Grand potential of free fermions on the edge-decorated triangular lattice with two types of bond at T = 1

The infinite edge-decorated triangular lattice has sites A, B, C and D in each cell (r₁,r₂). With a bare letter meaning cell 0, the bonds of type 1 are the translates of A–B, A–B(−1,0), B–C and B–C(1,−1); those of type 2 are the translates of B–D and B–D(0,−1). Spinless fermions hop with the one-particle matrix h, whose elements are −2 on type 1 and −1 on type 2, with site energies 1 on A, C and −1 on B, D measured from the chemical potential. With Boltzmann's constant 1, bound W = −T ln 2 − Ω, where Ω is the grand potential per site.

Bounds are rounded outwards (lower ones down, upper ones up), and the gaps between them come from the printed numbers.

Over h's eigenvalues ε, Ω = ⟨ε⟩/2 − T⟨ln 2cosh(ε/2T)⟩. So W is the mean of g(x) = ln cosh((1/2)√x) over the spectrum of x = h². As a sum of T ln(1 + x/ν²) over Matsubara frequencies ν, g has derivatives of alternating sign. The absolute entries of h map the site weights (2, 3, 2, 1) to (14, 21, 14, 7), at most 7 times as much, so x ≤ 49.

Summing the squares in a row of hᵏ gives the diagonal of h²ᵏ.
At A and C, h²: 2×2² + 1² = 9; h⁴: 9² + 6×4² + 4×2² = 193; h⁶: 2×46² + 2×10² + 9² + 4×8² + 6×4² + 6×2² = 4889; h⁸: 193² + 2×116² + 4×112² + 2×58² + 2×50² + 2×36² + 2×24² + 4×20² + 10×16² + 2×10² + 6×8² + 8×4² + 2×2² = 134689.
At B, h²: 4×2² + 3×1² = 19; h⁴: 19² + 4×4² + 2×2² + 2×1² = 435; h⁶: 4×46² + 23² + 2×22² + 4×10² + 10×8² + 8×4² + 2×3² + 4×2² + 2×1² = 11165; h⁸: 435² + 4×160² + 2×74² + 2×48² + 2×32² + 6×16² + 12×8² + 10×4² + 2×1² = 311699.
At D, h²: 3×1² = 3; h⁴: 3² + 10×2² + 2×1² = 51; h⁶: 2×22² + 2×8² + 7² + 4×4² + 2×3² + 8×2² + 2×1² = 1261; h⁸: 4×58² + 51² + 4×50² + 2×48² + 2×26² + 6×16² + 4×12² + 4×10² + 12×8² + 6×4² + 4×2² + 2×1² = 35411.

For k = 0, 1, …, the moments mₖ = ⟨xᵏ⟩ begin 1, 10, 218, 5551, 154122, 4549685, 140379119, 4473822090. The means of (49 − x)xᵏ begin 39, 272, 5131, 117877, 3002293, 82555446.

A Gauss, Radau or Lobatto rule replaces the spectrum by a few weighted nodes with the same moments up to order K, fixing none, one or both ends of x's range as nodes. The others are the roots of a polynomial that is orthogonal under the weight which vanishes at those ends. The rule integrates a Hermite interpolant of g, whose remainder has one sign, so rules with a node at 0 give lower bounds and the others upper bounds.
K = 1: Lobatto gives (39/49) g(0) + (10/49) g(49), so W ≥ 0.573.
   Gauss gives g(10), so W ≤ 0.930.
K = 2: Radau gives (59/109) g(0) + (50/109) g(109/5), so W ≥ 0.757.
   Radau gives 0.928005 g(272/39) + (118/1639) g(49) ≈ 0.6461 + 0.2021, so W ≤ 0.849.
K = 3: Lobatto gives 0.5017 g(0) + 0.47846 g(5131/272) + 0.019883 g(49) ≈ 0 + 0.7136 + 0.0558, so W ≥ 0.769.
   Gauss, from the roots of 118x² − 3371x + 7986, gives 0.6834 g(2.607) + 0.316566 g(25.9609) ≈ 0.20203 + 0.58899, so W ≤ 0.792.
K = 4: Radau, from the roots of 7986x² − 331102x + 2784995, gives 0.4362 g(0) + 0.37559 g(11.730) + 0.18817 g(29.730) ≈ 0 + 0.39487 + 0.38338, so W ≥ 0.7782.
   Radau, from the roots of 126125x² − 3201571x + 5735383, gives 0.6347 g(1.940) + 0.3573 g(23.44) + 0.008010 g(49) ≈ 0.1429 + 0.6201 + 0.0225, so W ≤ 0.7855.
K = 5: Lobatto, from the roots of x² − 36.928x + 263.24, gives 0.4150 g(0) + 0.3419 g(9.650) + 0.23994 g(27.278) + 0.003177 g(49) ≈ 0 + 0.3090 + 0.4616 + 0.0089, so W ≥ 0.7795.
   Gauss, from the roots of 1214923x³ − 61647854x² + 745838381x − 763189211, gives 0.55591 g(1.1257) + 0.330457 g(17.2317) + 0.11363 g(32.385) ≈ 0.07481 + 0.46199 + 0.24494, so W ≤ 0.7818.

Gaps are relative to the last row's midpoint, W ≈ 0.781, and some odd K are skipped.
K | W ≥ | W ≤ | gap/W
6 | 0.78083 | 0.78146 | 0.081%
7 | 0.78101 | 0.78125 | 0.031%
8 | 0.781167 | 0.781223 | 0.0072%
10 | 0.7811972 | 0.7812028 | 0.00072%
12 | 0.78119963 | 0.78120035 | 9.2×10⁻⁵%
These rules and 20 exact moments took 0.1 s. The high-temperature series begins 5/4 − 109/96 + 5551/2880 − 436679/107520 ≈ −2.019, with growing terms from the second on. At K = 8, knowing only x ≤ 98 gives W ≤ 0.781233, and having no ceiling W ≤ 0.781244, which multiply the gap by 1.2 and 1.4.

The derivatives of ½√x tanh(√x/2T) and of √x alternate too. At K = 12, the first gives the energy −1.1259675 ≤ ⟨H − μN⟩ ≤ −1.1259591 per site, hence for the entropy s = (⟨H − μN⟩ − Ω)/T, 0.3483793 ≤ s ≤ 0.3483885. The second gives −1.290 ≤ Ω ≤ −1.276 at T = 0.